The 5gφ level of ClC²²⁺ at R = 0.8 bohr

An electron in ℝ³ has H = −½Δ − 17/r_A − 6/r_B in atomic units, with A and B fixed 0.8 apart. In ξ = (r_A+r_B)/0.8 and η = (r_B−r_A)/0.8, 5gφ has axial angular momentum m = 3, no node in ξ and one node in η. We enclose the 5gφ eigenvalue E.

Bounds are rounded outwards (lower ones down, upper ones up). Gaps and percentages come from the printed numbers, unless stated otherwise.

At R = 0 the level is the 5g state of charge 23, at −529/50. 4fφ and 5gφ never cross, so at large R they end at −289/32 (n = 4 on A) and −289/50 (n = 5 on A), 5gφ with parabolic numbers n₁ = 0, n₂ = 1. The united-atom series −529/50 + (8993/20625)R² estimates −10.301, without proof.

With E = −(25/8)p², 2r_Ar_B(H−E) splits into
X = −∂(ξ²−1)∂ + 9/(ξ²−1) + p²(ξ²−1) − 18.4ξ on ξ > 1 and Y = −∂(1−η²)∂ + 9/(1−η²) + p²(1−η²) − 8.8η on |η| < 1.
Let α be X's lowest eigenvalue, and β Y's second. Both grow with p, and they cancel at the p of 5gφ. So any p and λ with α ≥ λ ≥ −β prove E ≥ −(25/8)p², and the reverse inequalities prove the reverse.

For a lower bound take p = 1.82 and λ = −22, and put ν = 18.4/2p = 460/91 and x = 3.64(ξ−1). Expand in Laguerre functions, f = x^(3/2) e^(−x/2) Σ cₖLₖ⁽³⁾(x), whose squared norms go as the binomials C(k+3,3). X is the diagonal 7.28(k+2) − ν(ν−1) − 18.4, plus D†D with D = x d/dx + x/2 − 369/91, minus 16.38/(x+7.28). D†D is a sum of squares that link neighbouring k. The last term is −9/4 plus more squares, since f²x/(x+7.28) is the minimum of (f−d)² + xd²/7.28 over a second series d with coefficients dₖ. Dropping the squares that reach k ≥ 3 can only lower X + 22. It leaves a diagonal tail ≥ 17.2 and this form, exact in the proof and rounded here:
−4.588c₀² + 10.77c₁² + 99.72c₂² + (2.555c₀ + 4c₁)² + 4(1.555c₁ + 5c₂)² + 2.25(c₀ − d₀)² + 9(c₁ − d₁)² + 22.5(c₂ − d₂)² + 1.236(d₀ − d₁)² + 6.181(d₁ − d₂)².
Gaussian elimination, here and below on the exact form, gives the pivots 3.49 (d₀), 2.74 (c₀), 15.7 (d₁), 4.99 (c₁), 25.1 (d₂), 26.1 (c₂). Each negative one counts an eigenvalue under λ, and with no negative pivot, α ≥ −22.

On series Σ (2l+1)uₗPₗ⁽³⁾(η) of associated Legendre functions, Y − 22 has the form Σ C(l+3,6)[(2l+1)(l²+l−30.8)uₗ² + 8.8(l+4)(uₗ−uₗ₊₁)² + 3.3124(l+4)(l+5)(uₗ−uₗ₊₂)²/(2l+3)]. Dropping the squares that reach l ≥ 8 leaves a tail ≥ 41.2 and this symmetric 5×5 band matrix:
l | diagonal | to l+1 | to l+2 | pivot
3 | −49.39 | −61.6 | −20.61 | −49.4
4 | 25.77 | −492.8 | −151.8 | 103
5 | 3127 | −2218 | −642.1 | 1009
6 | 21992 | −7392 | – | 13381
7 | 87414 | – | – | 80620
With one negative pivot, β ≥ 22 and E ≥ −(25/8)(1.82)² ≥ −10.36.

For an upper bound keep every square, but set the coefficients with k ≥ 3 or l ≥ 8 to zero, which can only raise α and β. At p = 1.805, λ = −22.3 and ν = 1840/361, X + 22.3 gives
−4.792c₀² + 9.712c₁² + 96.48c₂² + (2.597c₀ + 4c₁)² + 4(1.597c₁ + 5c₂)² + 10(0.5970c₂)² + 2.25(c₀ − d₀)² + 9(c₁ − d₁)² + 22.5(c₂ − d₂)² + 1.247(d₀ − d₁)² + 6.233(d₁ − d₂)² + 18.70d₂²,
which is about −5.0 at (d₀, c₀, d₁, c₁, d₂, c₂) = (10, 17, −2, −5, 0, 1), so α < −22.3. Y − 22.3 gives Σ C(l+3,6)[(2l+1)(l²+l−31.1)uₗ² + 8.8(l+4)(uₗ−uₗ₊₁)² + 3.258025(l+4)(l+5)(uₗ−uₗ₊₂)²/(2l+3)]:
l | diagonal | to l+1 | to l+2 | pivot
3 | −51.83 | −61.6 | −20.27 | −51.8
4 | 4.377 | −492.8 | −149.3 | 77.6
5 | 3023 | −2218 | −631.6 | 200
6 | 23669 | −7392 | – | −25256
7 | 112099 | – | – | 121873
With 2 negative pivots, β < 22.3 and E < −10.18.

Keeping N Laguerre and L Legendre terms, and tuning p, gives these bounds on E. The spreads are the distances between the two bounds on α, and on β, at the true p.
N | L | α spread | β spread | lower | upper | gap/(−E) | time
0 | 0 | – | – | −19.0 | none | – | 9 ms
2 | 3 | 0.7 | 3 | −11.7 | −10.0 | 17% | 10 ms
3 | 5 | 0.005 | 0.02 | −10.2438 | −10.2355 | 0.081% | 8 ms
4 | 7 | 1×10⁻⁵ | 1×10⁻⁵ | −10.2363905 | −10.2363825 | 7.8×10⁻⁵% | 10 ms
5 | 9 | 2×10⁻⁷ | 2×10⁻⁹ | −10.236384356 | −10.236384280 | 7.4×10⁻⁷% | 10 ms
The first row, with no squares, solves 8p + 9.2/p − 84.64/p² = 9.45. With long cuts but one whole group of squares omitted, the bound is −14.6 without 8.8(1−η) (43% too low), −11.6 without D†D (13% too low), −11.4 without p²(1−η²) (11% too low) and −10.63 without the differences of the dₖ (3.8% too low). The estimate −10.301 was 0.63% too low.

Uncertified, the eigenfunctions of X and Y for 5gφ have ⟨ξ⟩ = 2.804, ⟨ξ²⟩ = 8.481, ⟨η⟩ = 0.041 and ⟨η²⟩ = 0.255. So ⟨1/r_A⟩ = (5/2)(2.804 + 0.041)/(8.481 − 0.255) = 0.865, ⟨1/r_B⟩ = (5/2)(2.804 − 0.041)/(8.481 − 0.255) = 0.840. Their unrounded values give ⟨−½Δ⟩ = 9.50 and, by the virial theorem, dE/dR = 0.92.

Changing B's charge at R = 0.8, cuts that reach a gap of 0.01% before rounding give:
Z_B | p | N | L | E
0 | 1.4 | 4 | 6 | [−5.7803, −5.7799]
1.5 | 1.5 | 4 | 6 | [−6.7840, −6.7836]
3 | 1.6 | 4 | 6 | [−7.8617, −7.8614]
4.5 | 1.7 | 4 | 6 | [−9.0128, −9.0125]
6 | 1.8 | 4 | 6 | [−10.237, −10.236]
7.5 | 1.9 | 4 | 6 | [−11.533, −11.532]
9 | 2.0 | 4 | 6 | [−12.900, −12.899]